Consistent marginals for the spin-½ Heisenberg Lieb ladder

Each cell n ∈ ℤ has spins aₙ, bₙ, cₙ, dₙ and fₙ of length ½ (ħ = 1), and

H = Σₙ [aₙ·dₙ + dₙ·aₙ₊₁ + cₙ·fₙ + fₙ·cₙ₊₁ + 0.5 (aₙ·bₙ + bₙ·cₙ)].

Bound the ground-state energy per cell, e, by requiring a cluster's density matrix to look translation invariant.

Gaps and percentages come from the printed, rounded numbers, unless stated otherwise.

On the consecutive sites c₁, d₁, f₁, a₂, b₂, c₂, d₂, f₂ (written c₁…f₂), sharing each term equally among its copies gives

K = a₂·d₂ + d₁·a₂ + (1/2) (c₁·f₁ + c₂·f₂ + a₂·b₂ + b₂·c₂) + f₁·c₂,

whose translates add up to H. The lowest sectors of K begin at −2.057 for total spin 0 (14 multiplets), −2.1655 for 1 (28) and −1.927 for 2 (20). So e ≥ −2.1655 (bounds are verified and rounded outwards). Averaged over translations, the true state has the same reduced density matrix (marginal) on c₁d₁f₁ and c₂d₂f₂, and minimizing ⟨K⟩ under that condition raises the bound to −2.1437. To see what matters, each row below requires one more operator to have the same mean on all its copies in the cluster. Each was picked for its gain and simplicity, from up to 13 tried at that step.

operator | copies' means in the previous optimal density matrix | e ≥ | part of the full gain so far | lost if only this row is dropped (from unrounded values)
cₙ·fₙ | −0.52, −0.41 | −2.1480 | 80% | 60%
cₙ·dₙ | −0.160, −0.090 | −2.1455 | 92% | 16%
dₙ·fₙ | 0.086, 0.118 | −2.1437 | 100% | 8%

The multipliers of these conditions add terms that cancel between translates. Rounded, they give the certificate

K′ = a₂·d₂ + d₁·a₂ + 0.2 c₁·f₁ + 0.8 c₂·f₂ + f₁·c₂ + 0.5 a₂·b₂ + 0.5 b₂·c₂ − 0.1 c₁·d₁ + 0.1 c₂·d₂ − 0.1 d₁·f₁ + 0.1 d₂·f₂.

The lowest sectors of K′ begin at −2.033 for total spin 0, −2.14413 for 1 and −2.065 for 2. So e ≥ −2.1442. The last row's −2.1437 uses the multipliers before rounding, in a separate certificate.

Matrix-product states of bond dimension χ give e ≤ −1.596 (χ = 2), −1.946 (χ = 4), −1.967 (χ = 8), −1.976 (χ = 16) and −1.977 (χ = 32). The best product state found has −1.250, so the correlation energy is about 0.727. The table's three lower bounds impose no condition, equal means for the terms of H, and equal marginals. The gap from the third to −1.977 is given relative to the correlation energy.

best cluster tried of each length | states | no condition | terms of H | marginals | gap | time
d₁…f₂ | 128 | −2.160 | −2.160 | −2.160 | 25% | 0.02 s
c₁…f₂ | 256 | −2.1655 | −2.1480 | −2.1437 | 23% | 0.04 s
b₁…f₂ | 512 | −2.183 | −2.1451 | −2.127 | 21% | 0.06 s
a₁…f₂ | 1024 | −2.182 | −2.134 | −2.107 | 18% | 0.3 s
d₁…d₃ | 2048 | −2.139 | −2.092 | −2.063 | 12% | 0.5 s
d₁…f₃ | 4096 | −2.090 | −2.049 | −2.017 | 5.5% | 2 s

Hence −2.017 ≤ e ≤ −1.977. The lower bound comes from the marginals on d₁…f₃, by a separate certificate that is not printed. On d₁…f₃, operators outside H close 44% of the gap left at −2.049.

uncertified mean | optimum on 8 spins | on 12 | trial state
aₙ·dₙ | −0.485 | −0.436 | −0.419
dₙ·aₙ₊₁ | −0.478 | −0.436 | −0.419
cₙ·fₙ | −0.472 | −0.436 | −0.419
fₙ·cₙ₊₁ | −0.476 | −0.436 | −0.419
aₙ·bₙ | −0.223 | −0.273 | −0.300
bₙ·cₙ | −0.241 | −0.273 | −0.300
cₙ·dₙ | −0.083 | −0.088 | −0.108
dₙ·fₙ | 0.089 | 0.090 | 0.112

The optimum has entropy 1.58 bits on c₁…f₂ but 2.24 on c₁d₁f₁, a drop that no translation-invariant state can have. On d₁…f₃ the drop is 0.14 bits.

With coefficient g on O = aₙ·bₙ + bₙ·cₙ, equal marginals within d₁…f₃ and freshly optimized trial states with χ ≤ 16 give:

g | e ≥ | e ≤ | product state | gap | ⟨O⟩ at the optimum | in the trial state
0.25 | −1.909 | −1.845 | −1.125 | 8.9% | −0.307 | −0.439
0.5 | −2.017 | −1.976 | −1.250 | 5.6% | −0.546 | −0.602
0.75 | −2.174 | −2.141 | −1.375 | 4.3% | −0.690 | −0.710
1 | −2.357 | −2.328 | −1.500 | 3.5% | −0.771 | −0.783
1.5 | −2.768 | −2.743 | −1.750 | 2.5% | −0.862 | −0.869